The hyperfine ground state of a trapped electron with 48 nuclei

A spin 1/2, S₁, has H = Σ A S₁·I (model values, MHz) with 6 × ¹⁹F (I = 1/2, A = 60), 6 × ²³Na (I = 3/2, A = 20), 12 × ³⁹K (I = 3/2, A = 10), 12 × ²³Na (I = 3/2, A = 8) and 12 × ³⁹K (I = 3/2, A = 3). Bound the lowest energy E₀.

Bounds are rounded outwards (lower ones down, upper ones up), term by term in the sums for δ. Errors come from the printed bounds.

E₀ is at least the sum of the minima of H's parts, and for spins a ≤ b a dot product lies between −a(b+1) and ab. Nucleus by nucleus, E₀ ≥ −6×60×(1/2)×(1/2 + 1) − 6×20×(1/2)×(3/2 + 1) − 12×10×(1/2)×(3/2 + 1) − 12×8×(1/2)×(3/2 + 1) − 12×3×(1/2)×(3/2 + 1) = −735.

Call the groups' total spins S₂ to S₆. A star of bonds has no sign problem, so by Perron–Frobenius the ground state has each at its largest size, K = 6×1/2 = 3 for S₂, 6×3/2 = 9 for S₃, 12×3/2 = 18 for S₄, 12×3/2 = 18 for S₅ and 12×3/2 = 18 for S₆. Lieb–Mattis gives its total spin, S = |3 + 9 + 18 + 18 + 18 − 1/2| = 131/2. The collinear state gives E₀ ≤ −(1/2)×(60×3 + 20×9 + 10×18 + 8×18 + 3×18) = −369, and group by group E₀ ≥ −60×(1/2)×(3 + 1) − 20×(1/2)×(9 + 1) − 10×(1/2)×(18 + 1) − 8×(1/2)×(18 + 1) − 3×(1/2)×(18 + 1) = −419.5.

Slice the couplings into nested layers, each with one coupling to a sum of spins S(…):
  40 S₁·S₂ ≥ −40×(1/2)×(3 + 1) = −80
  10 S₁·S(2,3) ≥ −10×(1/2)×(12 + 1) = −65
  2 S₁·S(2,3,4) ≥ −2×(1/2)×(30 + 1) = −31
  5 S₁·S(2,3,4,5) ≥ −5×(1/2)×(48 + 1) = −122.5
  3 S₁·S(2…6) ≥ −3×(1/2)×(66 + 1) = −100.5
So E₀ ≥ −399.

For spin 1/2 and A > 0 the ground state has every group up and the central spin down, mixed with single flip-flops. Its energy is −ΣAK/2 − δ, where the secular equation reads δ = Σ A²K/(2ΣAK + 2δ − A). Here 2ΣAK = 1476 and A²K = 60²×3 = 10800, 20²×9 = 3600, 10²×18 = 1800, 8²×18 = 1152, 3²×18 = 162. The right side falls with δ, so upper and lower bounds alternate, starting from half the largest A:
  δ ≤ 30 gives δ ≥ 10800/1476 + 3600/1516 + 1800/1526 + 1152/1528 + 162/1533 ≥ 7.31 + 2.37 + 1.17 + 0.75 + 0.1 = 11.7
  δ ≥ 11.7 gives δ ≤ 10800/1439.4 + 3600/1479.4 + 1800/1489.4 + 1152/1491.4 + 162/1496.4 ≤ 7.51 + 2.44 + 1.21 + 0.78 + 0.11 = 12.05
  δ ≤ 12.05 gives δ ≥ 10800/1440.1 + 3600/1480.1 + 1800/1490.1 + 1152/1492.1 + 162/1497.1 ≥ 7.499 + 2.432 + 1.207 + 0.772 + 0.108 = 12.018
  δ ≥ 12.018 gives δ ≤ 10800/1440.036 + 3600/1480.036 + 1800/1490.036 + 1152/1492.036 + 162/1497.036 ≤ 7.5 + 2.433 + 1.209 + 0.773 + 0.109 = 12.024
So E₀ ≥ −(1476/4 + 12.024) = −381.024, and E₀ ≤ −381.018.

From above, couple spins of sizes a and b to c (a ⊗ b → c), step by step. In a coupled state Sᵢ acts as gᵢS(X) (projection theorem), with g = 1 at first. Joining X to Y adds the energy G times the product S(X)·S(Y), where G = Σ A gᵢgⱼ over the bonds between them:
  Align S(2,3,4,5) to 48: g = 1/16 for spin 3, 3/16 for spin 9 and 3/8 for spin 18.
  S₁ with S(2,3,4,5), 1/2 ⊗ 48 → 95/2: product (2303.75 − 0.75 − 2352)/2 = −24.5, G = 60×(1/16) + 20×(3/16) + 10×(3/8) + 8×(3/8) = 14.25, energy −349.125; g scales by (0.75 − 24.5)/2303.75 = −1/97 and 98/97.
  S(1…5) with S₆, 95/2 ⊗ 18 → 131/2: product (4355.75 − 2303.75 − 342)/2 = 855, G = 3×(−1/97) = −3/97, energy −2565/97.
So E₀ ≤ −349.125 − 2565/97 < −375.56, with S = 131/2.

Diagonalizing 6 states certifies −381.0205 ≤ E₀ ≤ −381.0204 MHz. Measured from the upper end, and relative to the 12.0204 that it gains below the collinear state, the errors are 2945% for nuclei, 320% for groups, 150% for layers, 0.030% for δ's lower bound on E₀ and 45% for the coupled state. At total Sᶻ = 131/2, ⟨Sᶻ⟩ ≈ −0.484 for S₁, 2.990 for S₂, 8.997 for S₃, 17.998 for S₄, 17.999 for S₅ and 18.000 for S₆.